The order of the low levels of NHe⁷⁺ at R = 0.4 bohr

Two electrons move in the continuum around fixed nuclei: N and He are a distance R apart, where R = 0.4. In atomic units Ĥ = h₁ + h₂ + 1/r₁₂, with h = −∇²/2 − 7/r_N − 2/r_He. Energies omit the nuclear repulsion, 14/0.4 = 35. The point group is C∞v, of whose rotations about the z axis only multiples of 45° are used to sort the states. Levels are numbered 1¹Σ⁺, 2¹Σ⁺, … in each sector. How much of their order can be proved?

Bounds are rounded outwards (lower ones down, upper ones up). Gaps come from the printed numbers.

The states of h below −3.5 are counted by the eigenvalues above 1 of its Birman–Schwinger kernel. Expanding that in 1300 Sturmians, with a bound on the rest, shows that eigenvalue number 15 is at most 0.87, so there are only 14: 6×σ + 3×π + δ. Gaussian orbitals |i⟩ approximate those, and 5×σ + 3×π + δ more allow for correlation. Bounds on their residuals prove h ≥ Σ eᵢ|i⟩⟨i| − 3.5(1 − P), where P projects on all 27. These are the main ones used below, with their radius about the centre of charge, their mean inverse distance from each kind of centre (which shows where they sit) and their e:

orbital | √⟨r²⟩ | ⟨1/r_N⟩ | ⟨1/r_He⟩ | e
1σ | 0.255 | 6.99 | 2.62 | −29.577
2σ | 0.570 | 2.37 | 3.24 | −11.439
1π | 0.669 | 2.00 | 1.69 | −9.254
3σ | 0.844 | 1.91 | 1.24 | −8.463
4σ | 1.4 | 1.02 | 1.21 | −4.802
5σ | 1.2 | 1.06 | 1.11 | −4.651
2π | 1.2 | 1.01 | 1.03 | −4.547

Without repulsion a configuration has its bare energy, the sum of its e. A state with an electron outside P is only known to lie above −29.577 − 3.5 = −33.077, a ceiling on every bound from these orbitals. Bazley's projection restores part of the repulsion: by Cauchy–Schwarz, 1/r₁₂ is at least the operator that is (Q r₁₂ Q)⁻¹ on a set Q of configurations and 0 elsewhere, so that replacement lowers every level. Here Q holds all 729 products, and the true Ĥ in the same space gives upper bounds (8.9 s). Each gap is relative to the level's distance below the one-electron ion at −29.575.

level | leading configuration (uncertified) | its bare energy | lower | upper | gap
1¹Σ⁺ | (1σ)² over 99% | −29.577 − 29.577 = −59.154 | −55.203 | −54.912 | 1.1%
1³Σ⁺ | 1σ 2σ 99% | −29.577 − 11.439 = −41.016 | −39.201 | −39.174 | 0.28%
2¹Σ⁺ | 1σ 2σ 98% | −29.577 − 11.439 = −41.016 | −38.821 | −38.703 | 1.3%
1³Π | 1σ 1π 99% | −29.577 − 9.254 = −38.831 | −37.139 | −37.117 | 0.29%
1¹Π | 1σ 1π 98% | −29.577 − 9.254 = −38.831 | −36.937 | −36.872 | 0.89%
2³Σ⁺ | 1σ 3σ 99% | −29.577 − 8.463 = −38.040 | −36.615 | −36.599 | 0.23%
3¹Σ⁺ | 1σ 3σ 97% | −29.577 − 8.463 = −38.040 | −36.402 | −36.341 | 0.90%
3³Σ⁺ | 1σ 4σ 97% | −29.577 − 4.802 = −34.379 | −33.517 | −33.474 | 1.1%
4¹Σ⁺ | 1σ 4σ 98% | −29.577 − 4.802 = −34.379 | −33.448 | −33.365 | 2.2%
4³Σ⁺ | 1σ 5σ 98% | −29.577 − 4.651 = −34.228 | −33.270 | −33.200 | 1.9%
5¹Σ⁺ | 1σ 5σ over 99% | −29.577 − 4.651 = −34.228 | −33.259 | −33.182 | 2.1%
2³Π | 1σ 2π 99% | −29.577 − 4.547 = −34.124 | −33.199 | −33.136 | 1.8%
2¹Π | 1σ 2π 99% | −29.577 − 4.547 = −34.124 | −33.190 | −33.122 | 1.9%

The same calculation puts every other level at −33.080 or above, so exactly 5·1 + 2·2 + 4·3 + 2·6 = 33 states lie lower, counting each level's spin and spatial degeneracy. The proved order is 1¹Σ⁺ < 1³Σ⁺ < 2¹Σ⁺ < 1³Π < 1¹Π < 2³Σ⁺ < 3¹Σ⁺ < 3³Σ⁺ < 4¹Σ⁺ < {4³Σ⁺, 5¹Σ⁺, 2³Π, 2¹Π}, with chains of overlapping enclosures in braces. Within braces, 4³Σ⁺ lies below 2³Π and 2¹Π.

Separate Temple–Lehmann bounds with correlated Gaussians narrow 1¹Σ⁺ to [−54.922118, −54.9220743], 1³Σ⁺ to [−39.178822, −39.178072], 2¹Σ⁺ to [−38.71511, −38.71457], 1³Π to [−37.120373, −37.119861] and 3¹Σ⁺ to [−36.34689, −36.34613].

Where one configuration makes up at least half of both a triplet and a singlet of the same symmetry, the best of these enclosures test Hund's rule. The means are those of the pure configuration in each spin:

configuration | levels | ⟨r₁₂⟩ | ⟨1/r₁₂⟩ | singlet − triplet | lower level
1σ 2σ | 1³Σ⁺, 2¹Σ⁺ | 0.628, 0.568 | 1.88, 2.42 | [0.462962, 0.464252] | triplet
1σ 1π | 1³Π, 1¹Π | 0.678, 0.631 | 1.77, 2.09 | [0.182861, 0.248373] | triplet
1σ 3σ | 2³Σ⁺, 3¹Σ⁺ | 0.801, 0.782 | 1.48, 1.80 | [0.25211, 0.26887] | triplet
1σ 4σ | 3³Σ⁺, 4¹Σ⁺ | 1.37, 1.36 | 0.912, 1.01 | [0.026, 0.152] | triplet
1σ 5σ | 4³Σ⁺, 5¹Σ⁺ | 1.16, 1.16 | 1.04, 1.06 | [−0.059, 0.088] | undecided
1σ 2π | 2³Π, 2¹Π | 1.19, 1.19 | 0.999, 1.02 | [−0.054, 0.077] | undecided